Density-matrix bounds for LiPH as Li–P–H bends, (3e, 5o)

The model geometry is Cs, with these bond lengths in Å: Li–P 2.34; P–H 1.44. Angle: H–P–Li 91°. From there the angle Li–P–H is set to θ = 75°, 90°, 105°, 120°, 135°, 150°, 165° and 180°. At each point H is the Coulomb Hamiltonian of 3 electrons in the 5 natural orbitals of a ²A″ CASSCF/cc-pVDZ solution, with 8 inner orbitals (7 a′, 1 a″) kept full. This finite model is defined by its integrals in double precision, and its lower bounds say nothing about the continuum.

Orbitals at 90° (Cs labels; main atomic weights; outer means beyond the valence shells):
1 (a′): on P; P 3p 58%, P 3s 37%
2 (a″): P 3pπ
3 (a′): partly outer
4 (a′): partly outer P d
5 (a″): outer P d

E(θ) is H's lowest doublet eigenvalue, in millihartree (mEh) from −348.745 hartree. The correlation energy will mean its depth below Φ, the high-spin determinant of these orbitals with most weight in that state. How do the lower bounds hold up along this path, and what do they prove about its shape?

Energy bounds are rounded outwards (lower ones down, upper ones up). The gaps and percentages that follow come from the printed numbers, and are rounded up where marked ≤.

⟨H⟩ is linear in the one- and two-electron density matrices (the moments), so its minimum under conditions that every state obeys is a lower bound, here certified in interval arithmetic. The minimizing moments are called the optimum. With annihilators a, occupations n = a†a and their total N, ⟨B†B⟩ ≥ 0 for any linear combination B of monomials aa (D), a†a† (Q) or a†a (G). For aaa (T1) or a†aa (T2), the three-electron terms cancel in ⟨B†B + BB†⟩ ≥ 0. With S_z = S = 1/2, the sum rules are ⟨X(N↑ − 2)⟩ = ⟨X(N↓ − 1)⟩ = ⟨XS₊⟩ = 0 for X = 1 or a†a.

Full CI gives the trial state Ψ (²A″), which is numerically exact, so the gaps below are the lower bounds' own slack.
θ | natural occupations | weight of Φ | correlation energy | E ≤
75° | 1.96 1.00 0.01 0.01 0.01 | 0.98 | 26.0 | −24.123
90° | 1.96 1.00 0.01 0.01 0.01 | 0.98 | 25.9 | −25.733
105° | 1.96 1.00 0.01 0.01 0.01 | 0.98 | 25.7 | −24.535
120° | 1.96 1.00 0.02 0.01 0.01 | 0.98 | 25.4 | −20.498
135° | 1.96 1.00 0.02 0.01 0.01 | 0.98 | 25.1 | −14.647
150° | 1.96 1.00 0.02 0.01 0.01 | 0.98 | 24.8 | −8.643
165° | 1.96 1.00 0.02 0.01 0.01 | 0.98 | 24.4 | −4.217
180° | 1.96 1.00 0.02 0.01 0.01 | 0.98 | 24.0 | −2.341

Lower bounds, with each gap as a share of the correlation energy:
θ | DQ | DQG | DQG+T1 | DQG+T1+T2
75° | −40.31 (62%) | −24.249 (0.48%) | −24.156 (0.13%) | −24.124 (≤ 0.0039%)
90° | −41.92 (62%) | −25.860 (0.49%) | −25.766 (0.13%) | −25.734 (≤ 0.0039%)
105° | −40.71 (63%) | −24.661 (0.49%) | −24.568 (0.13%) | −24.536 (≤ 0.0039%)
120° | −36.88 (64%) | −20.630 (0.52%) | −20.531 (0.13%) | −20.499 (≤ 0.0040%)
135° | −31.09 (66%) | −14.780 (0.53%) | −14.681 (0.14%) | −14.648 (≤ 0.0040%)
150° | −24.36 (63%) | −8.767 (0.50%) | −8.680 (0.15%) | −8.644 (≤ 0.0041%)
165° | −18.72 (59%) | −4.330 (0.46%) | −4.255 (0.16%) | −4.218 (≤ 0.0041%)
180° | −15.74 (56%) | −2.442 (0.42%) | −2.377 (0.15%) | −2.342 (≤ 0.0042%)
mean seconds | 0.05 | 0.1 | 0.2 | 0.6

Next is the DQG optimum, uncertified. An eigenvalue is the least value of a condition's mean square over B with coefficients of norm 1 (– if above −10⁻⁵).
θ | DQG gap | largest difference from Ψ's occupations | T1 eigenvalue | T2 eigenvalue | gap closed by T1
75° | 0.126 | 0.0003 | −0.00024 | −0.00049 | 74%
90° | 0.127 | 0.0003 | −0.00025 | −0.00051 | 74%
105° | 0.126 | 0.0003 | −0.00025 | −0.00052 | 74%
120° | 0.132 | 0.0004 | −0.00023 | −0.00046 | 75%
135° | 0.133 | 0.0004 | −0.00026 | −0.00040 | 74%
150° | 0.124 | 0.0004 | −0.00025 | −0.00038 | 70%
165° | 0.113 | 0.0003 | −0.00022 | −0.00036 | 66%
180° | 0.101 | 0.0002 | −0.00018 | −0.00034 | 64%

At 90°, Ψ has the leading weights |21000⟩ 0.977, |01200⟩ 0.0060, |01020⟩ 0.0039 (digits are occupations of that point's natural orbitals, in order). The DQG optimum violates T2, for example on orbitals 1 [on P], 2 [P 3pπ], 4 [partly outer P d] and 5 [outer P d]. Take B₁ = a†₁↓a₅↑a₄↑, B₂ = a†₂↓a₅↑a₂↑ and B₃ = a†₅↓a₅↑a₂↑ (braces are anticommutators).
rounded mean of | Ψ | DQG
{B₁†, B₁} = (1−n₁↓)n₄↑n₅↑ + n₁↓(1−n₄↑)(1−n₅↑) = n₁↓ − n₁↓n₄↑ − n₁↓n₅↑ + n₄↑n₅↑ | 0.97691 | 0.97680
{B₂†, B₂} = n₂↑(1−n₂↓)n₅↑ + (1−n₂↑)n₂↓(1−n₅↑) | 0.00498 | 0.00475
{B₃†, B₃} = n₂↑n₅↑(1−n₅↓) + (1−n₂↑)(1−n₅↑)n₅↓ | 0.00377 | 0.00355
{B₁†, B₂} = −[n₅↑ + (1−n₅↑)]a†₂↓a†₄↑a₂↑a₁↓ = −a†₂↓a†₄↑a₂↑a₁↓ | −0.04732 | −0.04769
{B₁†, B₃} = [n₅↑ + (1−n₅↑)]a†₄↑a†₅↓a₂↑a₁↓ = a†₄↑a†₅↓a₂↑a₁↓ | 0.02201 | 0.02232
{B₂†, B₃} = −[n₂↑n₅↑ − (1−n₂↑)(1−n₅↑)]a†₅↓a₂↓ = (1 − n₂↑ − n₅↑)a†₅↓a₂↓ | 0.00184 | 0.00183
For B = B₁ + 13B₂ − 12B₃, the last column gives ⟨B†B + BB†⟩ = 0.97680 + 169×0.00475 + 144×0.00355 − 26×0.04769 − 24×0.02232 − 312×0.00183 = −0.05583, against 0.02877 in Ψ. Alone, this 3×3 block gives E ≥ −25.844, closing 13% of the gap.

That optimum also violates T1, for example on orbitals 1 [on P], 2 [P 3pπ], 4 [partly outer P d] and 5 [outer P d]. Take B₁ = a₅↑a₄↑a₂↓, B₂ = a₅↓a₅↑a₄↑ and B₃ = a₅↑a₂↑a₁↓.
rounded mean of | Ψ | DQG
{B₁†, B₁} = n₂↓n₄↑n₅↑ + (1−n₂↓)(1−n₄↑)(1−n₅↑) = 1 − n₂↓ − n₄↑ − n₅↑ + n₂↓n₄↑ + n₂↓n₅↑ + n₄↑n₅↑ | 0.98349 | 0.98348
{B₂†, B₂} = n₄↑n₅↑n₅↓ + (1−n₄↑)(1−n₅↑)(1−n₅↓) | 0.98343 | 0.98348
{B₃†, B₃} = n₁↓n₂↑n₅↑ + (1−n₁↓)(1−n₂↑)(1−n₅↑) | 0.00287 | 0.00270
{B₁†, B₂} = [n₄↑n₅↑ − (1−n₄↑)(1−n₅↑)]a†₂↓a₅↓ = −(1 − n₄↑ − n₅↑)a†₂↓a₅↓ | 0.00002 | 0.00002
{B₁†, B₃} = [n₅↑ + (1−n₅↑)]a†₂↓a†₄↑a₂↑a₁↓ = a†₂↓a†₄↑a₂↑a₁↓ | 0.04732 | 0.04769
{B₂†, B₃} = −[n₅↑ + (1−n₅↑)]a†₄↑a†₅↓a₂↑a₁↓ = −a†₄↑a†₅↓a₂↑a₁↓ | −0.02201 | −0.02232
For B = 2B₁ − B₂ − 38B₃, the last column gives ⟨B†B + BB†⟩ = 4×0.98348 + 0.98348 + 1444×0.00270 − 4×0.00002 − 152×0.04769 − 76×0.02232 = −0.12908, against 0.19619 in Ψ. Alone, this 3×3 block gives E ≥ −25.854, closing 4.7% of the gap.

At 135°, where the DQG gap is largest in mEh, Ψ has the leading weights |21000⟩ 0.977, |01200⟩ 0.0064, |11001⟩ 0.0047. The DQG optimum violates T2, for example on orbitals 1 [on P], 2 [P 3pπ] and 5 [outer P d]. Take B₁ = a†₅↓a₂↑a₁↑ and B₂ = a†₅↓a₅↑a₂↑.
rounded mean of | Ψ | DQG
{B₁†, B₁} = n₁↑n₂↑(1−n₅↓) + (1−n₁↑)(1−n₂↑)n₅↓ = n₅↓ + n₁↑n₂↑ − n₁↑n₅↓ − n₂↑n₅↓ | 0.97700 | 0.97703
{B₂†, B₂} = n₂↑n₅↑(1−n₅↓) + (1−n₂↑)(1−n₅↑)n₅↓ | 0.00083 | 0.00067
{B₁†, B₂} = −[n₂↑(1−n₅↓) − (1−n₂↑)n₅↓]a†₁↑a₅↑ = −(n₂↑ − n₅↓)a†₁↑a₅↑ | −0.02761 | −0.02795
In the last column the cross term's size exceeds the Cauchy–Schwarz limit √(0.97703×0.00067) = 0.02559. For B = B₁ + 28B₂, ⟨B†B + BB†⟩ = 0.97703 + 784×0.00067 − 56×0.02795 = −0.06289, against 0.08156 in Ψ. Alone, this 2×2 block gives E ≥ −14.772, closing 6.0% of the gap.

That optimum also violates T1, for example on orbitals 1 [on P], 2 [P 3pπ] and 4 [outer P d]. Take B₁ = a₂↑a₁↓a₁↑, B₂ = a₄↓a₄↑a₂↑ and B₃ = a₄↑a₂↓a₂↑.
rounded mean of | Ψ | DQG
{B₁†, B₁} = n₁↑n₁↓n₂↑ + (1−n₁↑)(1−n₁↓)(1−n₂↑) = 1 − n₁↑ − n₁↓ − n₂↑ + n₁↑n₁↓ + n₁↑n₂↑ + n₁↓n₂↑ | 0.97692 | 0.97691
{B₂†, B₂} = n₂↑n₄↑n₄↓ + (1−n₂↑)(1−n₄↑)(1−n₄↓) | 0.00576 | 0.00569
{B₃†, B₃} = n₂↑n₂↓n₄↑ + (1−n₂↑)(1−n₂↓)(1−n₄↑) | 0.00409 | 0.00398
{B₁†, B₂} = [n₂↑ + (1−n₂↑)]a†₁↑a†₁↓a₄↓a₄↑ = a†₁↑a†₁↓a₄↓a₄↑ | −0.04620 | −0.04632
{B₁†, B₃} = [n₂↑ + (1−n₂↑)]a†₁↑a†₁↓a₄↑a₂↓ = a†₁↑a†₁↓a₄↑a₂↓ | −0.05297 | −0.05287
{B₂†, B₃} = −[n₂↑n₄↑ − (1−n₂↑)(1−n₄↑)]a†₄↓a₂↓ = (1 − n₂↑ − n₄↑)a†₄↓a₂↓ | 0.00046 | 0.00045
For B = B₁ + 7B₂ + 12B₃, the last column gives ⟨B†B + BB†⟩ = 0.97691 + 49×0.00569 + 144×0.00398 − 14×0.04632 − 24×0.05287 + 168×0.00045 = −0.01292, against 0.00732 in Ψ. Alone, this 3×3 block gives E ≥ −14.777, closing 2.3% of the gap.

At 180°, Ψ has the leading weights |21000⟩ 0.977, |01200⟩ 0.0071, |11100⟩ 0.0037. The DQG optimum violates T2, for example on orbitals 1 [on P], 2 [P 3pπ] and 4, 5 [outer P d]. Take B₁ = a†₁↓a₅↑a₄↑, B₂ = a†₅↓a₄↑a₁↑ and B₃ = a†₂↓a₄↑a₁↑.
rounded mean of | Ψ | DQG
{B₁†, B₁} = (1−n₁↓)n₄↑n₅↑ + n₁↓(1−n₄↑)(1−n₅↑) = n₁↓ − n₁↓n₄↑ − n₁↓n₅↑ + n₄↑n₅↑ | 0.97716 | 0.97720
{B₂†, B₂} = n₁↑n₄↑(1−n₅↓) + (1−n₁↑)(1−n₄↑)n₅↓ | 0.00345 | 0.00341
{B₃†, B₃} = n₁↑(1−n₂↓)n₄↑ + (1−n₁↑)n₂↓(1−n₄↑) | 0.00231 | 0.00217
{B₁†, B₂} = [n₄↑ + (1−n₄↑)]a†₅↑a†₅↓a₁↓a₁↑ = a†₅↑a†₅↓a₁↓a₁↑ | −0.03639 | −0.03646
{B₁†, B₃} = −[n₄↑ + (1−n₄↑)]a†₂↓a†₅↑a₁↓a₁↑ = −a†₂↓a†₅↑a₁↓a₁↑ | −0.04423 | −0.04426
{B₂†, B₃} = −[n₁↑n₄↑ − (1−n₁↑)(1−n₄↑)]a†₂↓a₅↓ = (1 − n₁↑ − n₄↑)a†₂↓a₅↓ | 0.00085 | 0.00086
For B = B₁ + 6B₂ + 16B₃, the last column gives ⟨B†B + BB†⟩ = 0.97720 + 36×0.00341 + 256×0.00217 − 12×0.03646 − 32×0.04426 + 192×0.00086 = −0.03324, against 0.00388 in Ψ. Alone, this 3×3 block, the better of two tried, gives E ≥ −2.420, closing 22% of the gap.

One point's lower bound and another's upper bound enclose E(180°) − E(90°), which the trial energies put at 23.392.
conditions | at least | at most | width over that
DQG | −2.442 − (−25.733) = 23.291 | −2.341 − (−25.860) = 23.519 | 0.97%
DQG+T1 | −2.377 − (−25.733) = 23.356 | −2.341 − (−25.766) = 23.425 | 0.29%
DQG+T1+T2 | −2.342 − (−25.733) = 23.391 | −2.341 − (−25.734) = 23.393 | 0.0085%
DQG proves that 90° is the lowest of these points in this orbital space, whereas DQ cannot rule out 75°, 105°, 120° or 135°.